Weighted clusters for the spin-1/2 Heisenberg model on the bond-decorated NbO net

Spins 1/2 sit on the infinite NbO net with an extra site on every bond. Its 3D cell has nine sites (A1 to A3, B1 to B6), and B6(0,0,1) is B6 shifted by (0,0,1) cells. Each cell's twelve bonds are equivalent, with J = 1: A1–B1, A1–B2, A1–B3, A1–B6(0,0,1), A2–B1, A2–B3(1,1,0), A2–B4, A2–B5(0,1,1), A3–B2(1,0,0), A3–B4, A3–B5, A3–B6.
H = Σ J Sᵢ·Sⱼ counts each bond once, with ħ = 1. Bound the ground-state energy per site, e.

Bounds are rounded outwards (lower ones down, upper ones up), and a tiny safety margin can shift even round values. Unless stated otherwise, gaps and percentages come from the printed numbers.

Let c be the mean of ⟨S·S⟩ over the bonds. Then e = (4/3)c. Adding angular momenta shows 4c ≥ −3/2 on a four-arm star (A1, B1, B2, B3, B6(0,0,1)). Multiplying by 1/3 gives e ≥ −0.5000.

Any state bounds e from above. These repeat a unit along the given cell vectors, perhaps with commuting or disjoint gates on top, so that interval arithmetic can evaluate them on the infinite lattice.
optimized unit | repeated by | e ≤
nine unentangled spins | (1,0,0) (0,1,0) (0,0,1) | −0.3333
nine spins with 12 commuting gates exp(−iθSᶻSᶻ), one a bond, in local axes | (1,0,0) (0,1,0) (0,0,1) | −0.4619
one 16-site and one 11-site cluster | (1,1,3) (1,0,0) (0,1,0) | −0.4357
one 16-site and one 11-site cluster joined by five 4-site gates | (1,1,2) (1,0,0) (0,1,−1) | −0.4731

For Anderson's cluster bound, spread one cell's total coupling, 12 for c, over the matching terms in a cluster, to make an operator W. Averaged over its symmetry copies, ⟨W⟩ = 9e in the ground state, so e ≥ λ/9 for its lowest eigenvalue λ. The weights can be tuned, and other terms added with weights that cancel over equivalent places, since neither changes that average. These are six of 46 clusters tried with tuned weights, each the best trade-off of bound and simplicity in its size range, except V, picked as a weaker contrast:
I, A1 with its four neighbours: A1, B1, B2, B3, B6(0,0,1)
II, B1 with its two neighbours and five further sites: B1, A1, A2, B3, B2, B6(0,0,1), B4, B5(0,1,1)
III, B1 with its two neighbours and eight further sites: B1, A1, A2, B3, B3(1,1,0), A1(1,1,0), A2(−1,−1,0), B2, B4, B6(0,0,1), B5(0,1,1)
IV, B1 with its two neighbours and ten further sites: B1, A1, A2, B3, B3(1,1,0), A1(1,1,0), A2(−1,−1,0), B1(1,1,0), B1(−1,−1,0), B2, B4, B6(0,0,1), B5(0,1,1)
V, A1 with its four neighbours and eight further sites: A1, B1, B2, B3, B6(0,0,1), A2, A3(−1,0,0), A3(0,0,1), A2(−1,−1,0), B6(−1,0,0), B1(−1,−1,0), B2(1,0,1), B3(1,1,0)
VI, A1 with its four neighbours and eleven further sites: A1, B1, B3, B2, B6(0,0,1), A2(−1,−1,0), A2, A3(−1,0,0), A3(0,0,1), B1(−1,−1,0), B4(−1,−1,0), B5(−1,0,1), B4(−1,0,0), B4(0,0,1), B5(−1,0,0), B5(0,0,1)

The table has certified lower bounds on e, with the number of free weights in brackets. The gap is from a row's best bound to the best trial state's energy, relative to that energy's magnitude, 0.4731.
cluster | sites | bonds | equal weights | tuned weights | added pair terms | added four-site terms | gap | seconds
I | 5 | 4 | −0.5001 | none free | none free | none free | 5.7% | <0.1
II | 8 | 7 | −0.5163 | −0.4985 (4) | −0.4922 (9) | −0.4918 (32) | 4.0% | 0.4
III | 11 | 10 | −0.5534 | −0.4923 (3) | −0.4829 (8) | −0.4823 (38) | 1.9% | 0.9
IV | 13 | 12 | −0.5385 | −0.4918 (4) | −0.4821 (14) | −0.4816 (133) | 1.8% | 44
V | 13 | 12 | −0.5834 | −0.4977 (2) | −0.4868 (4) | −0.4862 (10) | 2.8% | 2
VI | 16 | 15 | −0.5295 | −0.4903 (8) | −0.4794 (35)* | not run | 1.3% | 67
A * marks a search that stopped early. On VI, tuned weights close 70% of the gap from −0.5295 and added pair terms 19%. The 11 sites of III beat the 13 of V by 0.0039.

Number the sites of III from 1 to 11. Each row's terms share its weight evenly.
for | terms | equal weight | mean in a ground state of that W | tuned weight
c | 1–2, 1–3 | 2.4 | −0.335 | 3.6
c | 2–4, 3–5 | 2.4 | −0.207 | 2.8
c | 2–8, 2–10, 3–9, 3–11 | 4.8 | −0.420 | 5.5
c | 4–7, 5–6 | 2.4 | −0.693 | 0.1
Equal weights let c be −0.693 on 4–7 but −0.207 on the equivalent 2–4. Tuning gives these two terms the weights 0.050 and 1.4, and both means become −0.369 in a mixture of the tuned W's lowest states. For total Sᶻ = 1/2, 3/2, 5/2, 7/2, 9/2, W's lowest levels are −4.4302, −4.4302, −4.4060, −4.3737, −1.1011, and no other sector goes below the least of them. With these rounded weights, interval Cholesky factorization proves W ≥ −4.4303, so e ≥ −0.4923.

That optimum still tells apart operators that the lattice makes equivalent. Added terms equalize the sets (a), (b) and (c) in turn, each the best of up to four tried, using three of the five further free weights.
set | added terms | mean just before its turn | weight
(a) | S·S on 2–9, 2–11, 3–8, 3–10 | −0.166 | 0.377
(a) | S·S on 6–9, 6–11, 7–8, 7–10 | −0.328 | −0.377
(b) | S·S on 1–4, 1–5 | 0.222 | −1.309
(b) | S·S on 8–10, 9–11 | 0.250 | 1.309
(c) | S·S on 1–6, 1–7 | −0.245 | −0.353
(c) | S·S on 2–5, 3–4 | −0.182 | 0.353
The four earlier weights are now 3.219, 2.861, 5.316, 0.604. With this rounding, W ≥ −4.3511, so e ≥ −0.4835, a gain of 0.0088. With unrounded weights, the three steps bring 47%, 39% and 14% of the gain. The table's −0.4829 comes from a separate certificate, with all eight free weights tuned to seven decimals.

The best lower bound is the table's entry for VI with added pair terms, whose certificate isn't printed. So −0.4794 ≤ e ≤ −0.4731, which is 0.1398 to 0.1461 below the unentangled state's −0.3333. Quantum Monte Carlo on 576 sites at temperature 1/40 gives an uncertified −0.4752 ± 0.0001, 67% of the way from the lower bound to the upper.